When do the charges 1 and −3 bind the state (2,0,0)?

An electron in ℝ³ has H = −½Δ − 1/r_A + 3/r_B in atomic units, with A and B fixed R apart. In ξ = (r_A+r_B)/R and η = (r_B−r_A)/R, that state has axial angular momentum m = 0, 2 nodes in ξ and no node in η. We enclose the critical distance R* beyond which its energy E is negative.

Bounds are rounded outwards (lower ones down, upper ones up). Gaps and percentages come from the printed bounds, and the last table's shares are rounded down.

Far apart it is A's n = 3 parabolic state with n₁ = 2 and n₂ = 0, and E ≈ −1/18 + 3/R − 27/R², whose first two terms cancel at R = 54. By scaling, a level once bound stays so as R grows. At zero energy, 2r_Ar_B·H splits into X = −∂(ξ²−1)∂ + 2Rξ and Y = −∂(1−η²)∂ − 4Rη. The state is bound exactly when X's third eigenvalue α and Y's lowest β have α + β < 0.
Put κ² = 4R and x = κ(ξ−1). Expand in Laguerre functions, f = e^(−x/2) Σ cₖLₖ(x). X is the diagonal κ(2k+1) + κ²/2 + ¼, plus D†D with D = x d/dx + ½. D†D is a sum of squares, Σ ¼[k·cₖ₋₁ − (k+1)cₖ₊₁]². On series Σ (2l+1)uₗPₗ(η) of Legendre polynomials, Y has the form Σ [(2l+1)(l²+l−4R)uₗ² + 4R(l+1)(uₗ−uₗ₊₁)²]. Dropping squares lowers every eigenvalue, setting coefficients to zero raises it, and the negative pivots of Gaussian elimination count a form's negative eigenvalues. Forms are shown rounded, but their pivots come from the exact ones.

Take κ = 13, so R = 42.25, and drop the squares that reach k ≥ 6 or l ≥ 8. X − 152 leaves a tail ≥ 101 and
−54.25c₀² − 28.25c₁² − 2.25c₂² + 23.75c₃² + 49.75c₄² + 75.75c₅² + 0.25c₁² + 0.25(c₀ − 2c₂)² + 0.25(2c₁ − 3c₃)² + 0.25(3c₂ − 4c₄)² + 0.25(4c₃ − 5c₅)²,
with the pivots −54.0 (c₀), −27.0 (c₁), 1.00 (c₂), 30.1 (c₃), 44.8 (c₄), 81.2 (c₅), so α ≥ 152. Y + 152 leaves a tail ≥ 55.0 and this matrix:
l | diagonal | to l+1 | pivot
0 | 152 | −169 | 152
1 | 462 | −338 | 274
2 | 790 | −507 | 373
3 | 1148 | −676 | 459
4 | 1548 | −845 | 553
5 | 2002 | −1014 | 711
6 | 2522 | −1183 | 1075
7 | 1768 | – | 466
With no negative pivot, β ≥ −152, so R* ≥ 42.25.

Take κ = 13.5, so R = 45.5625, and zero the coefficients with k ≥ 6 or l ≥ 8. X − 163 leaves the form
−58.13c₀² − 31.13c₁² − 4.125c₂² + 22.88c₃² + 49.88c₄² + 76.88c₅² + 0.25c₁² + 0.25(c₀ − 2c₂)² + 0.25(2c₁ − 3c₃)² + 0.25(3c₂ − 4c₄)² + 0.25(4c₃ − 5c₅)² + 0.25(5c₄)² + 0.25(6c₅)²,
with the pivots −57.9 (c₀), −29.9 (c₁), −0.871 (c₂), 29.2 (c₃), 70.5 (c₄), 91.3 (c₅), so α < 163. Y + 163 leaves this matrix:
l | diagonal | to l+1 | pivot
0 | 163 | −182.3 | 163
1 | 495 | −364.5 | 291
2 | 845 | −546.8 | 389
3 | 1225 | −729 | 456
4 | 1647 | −911.3 | 482
5 | 2123 | −1094 | 400
6 | 2665 | −1276 | −327
7 | 3285 | – | 8268
With one negative pivot, β < −163, so R* < 45.5625.

With R tuned, longer cuts close in on R*:
Laguerre terms | Legendre terms | R* ≥ | R* < | gap/R* | time
4 | 2 | 27 | 1074 | 2382% | 6 ms
4 | 4 | 32.8 | 57.9 | 57% | 6 ms
4 | 6 | 38.9 | 45.7 | 15% | 6 ms
6 | 8 | 43.59 | 44.06 | 1.1% | 8 ms
6 | 10 | 43.919 | 43.951 | 0.073% | 8 ms
9 | 12 | 43.94604 | 43.94627 | 0.00052% | 10 ms
9 | 14 | 43.9462193 | 43.9462220 | 6.1×10⁻⁶% | 10 ms
The estimate 54 was 23% too large.

Past 43.9, separation at E < 0 encloses the energy:
R | E | share of −1/18, at least | large-R series
48 | [−0.00625, −0.00375] | 6.7% | −0.00477
57 | [−0.0106, −0.0105] | 18% | −0.0112
70 | [−0.0179, −0.0178] | 32% | −0.0182
88 | [−0.0248, −0.0247] | 44% | −0.0250
130 | [−0.0341, −0.0340] | 61% | −0.0341
220 | [−0.0425, −0.0424] | 76% | −0.0425